Lehmann's bounds on four ³B₂ levels of two electrons on charges 1, 1, 3/2, 1 and 1 (trigonal bipyramid, R = 2 bohr)

Two electrons move in the continuum around fixed point charges: X(1) and X(2) are the poles of a trigonal bipyramid with every edge R, and X(3), X(4) and X(5) go round its equator, where R = 2. In atomic units Ĥ = h₁ + h₂ + 1/r₁₂, with h = −∇²/2 − 1/r_X(1) − 1/r_X(2) − (3/2)/r_X(3) − 1/r_X(4) − 1/r_X(5). Energies omit the Coulomb energy among the centres, 5·1/2 + 4·(3/2)/2 + 1/3.266 ≈ 5.806. The point group is C2v, with X(1) at (0, 1.63, −0.10), X(3) at (0, 0, 1.05) and X(4) at (1.00, 0, −0.68) and the others placed by symmetry. In the sector ³B₂ (transforming like y), the levels are E₀ ≤ E₁ ≤ …, with each multiplet counted once. Enclose the lowest few together.

Energy bounds are rounded outwards (lower ones and ρ down, upper ones up), and certified gaps are rounded up. Heights above E₀ and their percentages come from the printed bounds.

The states of h below −0.7 are counted by the eigenvalues above 1 of its Birman–Schwinger kernel. Expanding that in 1425 Sturmians, with a bound on the rest, shows that eigenvalue number 30 is at most 0.969, so there are only 29: 12×a₁ + 7×b₂ + 7×b₁ + 3×a₂. Gaussian orbitals |i⟩ approximate those, and 2×b₂ + 3×a₁ + b₁ + a₂ more allow for correlation. Bounds on their residuals prove h ≥ Σ eᵢ|i⟩⟨i| − 0.7(1 − P), where P projects on all 36. These are the main ones used below, with their radius about the centre of charge, their mean inverse distance from each kind of centre (which shows where they sit) and their e:

orbital | √⟨r²⟩ | ⟨1/r_X(1)⟩ | ⟨1/r_X(3)⟩ | ⟨1/r_X(4)⟩ | e
1a₁ | 1.28 | 0.59 | 1.17 | 0.68 | −3.341
2a₁ | 1.58 | 0.52 | 1.06 | 0.72 | −2.570
1b₂ | 1.81 | 0.81 | 0.55 | 0.53 | −2.433
3a₁ | 2.1 | 0.77 | 0.51 | 0.54 | −1.893
2b₂ | 2.5 | 0.46 | 0.51 | 0.42 | −1.477
3b₂ | 3.5 | 0.39 | 0.35 | 0.34 | −1.214
4b₂ | 3.1 | 0.46 | 0.38 | 0.38 | −1.041
5b₂ | 3.7 | 0.31 | 0.32 | 0.32 | −0.911

Without repulsion a configuration has its bare energy, the sum of its e. A state with an electron outside P is only known to lie above −3.341 − 0.7 = −4.041, a ceiling on every bound from these orbitals. Bazley's projection restores part of the repulsion: by Cauchy–Schwarz, 1/r₁₂ is at least the operator that is (Q r₁₂ Q)⁻¹ on a set Q of configurations and 0 elsewhere, so that replacement lowers every level.

Alone in Q, a configuration is lifted by 1/⟨r₁₂⟩, which is less than its true ⟨1/r₁₂⟩, while the others stay at their bare energies. The lowest few are:

sector | configuration | bare | ⟨r₁₂⟩ | bare + 1/⟨r₁₂⟩ | ⟨1/r₁₂⟩
³B₂ | 1a₁ 1b₂ | −3.341 − 2.433 = −5.774 | 2.305 | −5.34 | 0.493
³B₂ | 2a₁ 1b₂ | −2.570 − 2.433 = −5.003 | 2.334 | −4.57 | 0.488
³B₂ | 1a₁ 2b₂ | −3.341 − 1.477 = −4.818 | 2.600 | −4.43 | 0.449
³B₂ | 1a₁ 3b₂ | −3.341 − 1.214 = −4.555 | 3.485 | −4.27 | 0.342
³B₂ | 1a₁ 4b₂ | −3.341 − 1.041 = −4.382 | 3.160 | −4.07 | 0.371
³B₂ | 1b₂ 3a₁ | −2.433 − 1.893 = −4.326 | 3.137 | −4.01 | 0.381
³B₂ | 1a₁ 5b₂ | −3.341 − 0.911 = −4.252 | 3.695 | −3.98 | 0.313

That projection supplies a ρ ≤ Eₙ. Take the lowest n Ritz functions ψ of K correlated Gaussians, with upper bounds λ and residuals r = (Ĥ − λ)ψ. If their matrix of (Ĥ − x)(Ĥ − ρ) has k negative eigenvalues, then at least k levels lie between x and ρ, so Eₙ₋ₖ > x. That is Lehmann's bound. Even with half its kinetic energy, h is certified to stay above −4.7. So with T the electrons' kinetic energy and any s > 0, Ĥ + c ≥ (T + s)/2 for c = 9.4 + s/2. Dividing the product by Ĥ + c gives a weighted bound, in which (ρ + c)μ takes the place of ‖r‖² when x is near λ, for a certified μ ≥ 2⟨r|(T + s)⁻¹|r⟩. For comparison, "one by one" estimates the gap from applying that to single functions from the top down, each taking as its ρ the better of the result for the level above and Bazley's bound on it.

³B₂ has 15·9 (a₁⊗b₂) + 8·4 (b₁⊗a₂) = 167 configurations. With Q made from the lowest orbitals:

orbitals | size of Q | E₀ ≥ | E₁ ≥ | E₂ ≥ | E₃ ≥ | E₄ ≥
3 | 2 | −5.340 | −4.818 | −4.574 | −4.555 | −4.382
6 | 4 | −5.328 | −4.818 | −4.573 | −4.555 | −4.382
9 | 10 | −5.325 | −4.566 | −4.555 | −4.430 | −4.382
13 | 21 | −5.318 | −4.556 | −4.428 | −4.382 | −4.261
29 | 105 | −5.313 | −4.552 | −4.415 | −4.251 | −4.063
32 | 133 | −5.310 | −4.550 | −4.414 | −4.249 | −4.057
36 | 167 | −5.308 | −4.545 | −4.407 | −4.247 | −4.057

Take n = 4, ρ = −4.057, s = 2 and c = 10.4. In brackets is each Ritz value's gap to its weighted lower bound, with both rounded outwards:

K | λ₀ | λ₁ | λ₂ | λ₃ | seconds
4 | −5.140 (no bound) | −4.323 (no bound) | −4.172 (no bound) | −4.046 (no bound) | 0.4
8 | −5.232 (2.170) | −4.411 (2.115) | −4.290 (2.055) | −4.161 (1.577) | 0.7
16 | −5.276 (0.594) | −4.501 (1.013) | −4.339 (1.092) | −4.207 (0.961) | 1.6
32 | −5.288 (0.080) | −4.518 (0.454) | −4.375 (0.440) | −4.225 (0.473) | 4.2
64 | −5.294 (0.019) | −4.527 (0.078) | −4.390 (0.149) | −4.231 (0.168) | 14
128 | −5.2957 (0.0037) | −4.530 (0.016) | −4.394 (0.028) | −4.233 (0.037) | 56

At K = 128, the certified gaps compare with the estimates from the matrix's diagonal alone:

level | ‖r‖²/(ρ − λ) | unweighted gap | μ(ρ + c)/(ρ − λ) | weighted gap | one by one
E₀ | 0.196/1.2387 ≈ 0.16 | 0.24 | 0.000698·6.343/1.2387 ≈ 0.0036 | 0.0037 | 0.0054
E₁ | 0.274/0.473 ≈ 0.58 | 0.88 | 0.00112·6.343/0.473 ≈ 0.015 | 0.016 | 0.055
E₂ | 0.204/0.337 ≈ 0.61 | 0.66 | 0.00148·6.343/0.337 ≈ 0.028 | 0.028 | 0.062
E₃ | 0.209/0.176 ≈ 1.2 | 0.77 | 0.00102·6.343/0.176 ≈ 0.037 | 0.037 | 0.037

level | leading configurations (uncertified) | best enclosure | height above E₀
E₀ | 1a₁ 1b₂ 98% | [−5.2994, −5.2957] | —
E₁ | 2a₁ 1b₂ 97% | [−4.545, −4.530] (Bazley's) | [0.7507, 0.7694] (±1.2%)
E₂ | 1a₁ 2b₂ 95% | [−4.407, −4.394] (Bazley's) | [0.8887, 0.9054] (±0.93%)
E₃ | 1a₁ 3b₂ 94% | [−4.247, −4.233] (Bazley's) | [1.0487, 1.0664] (±0.84%)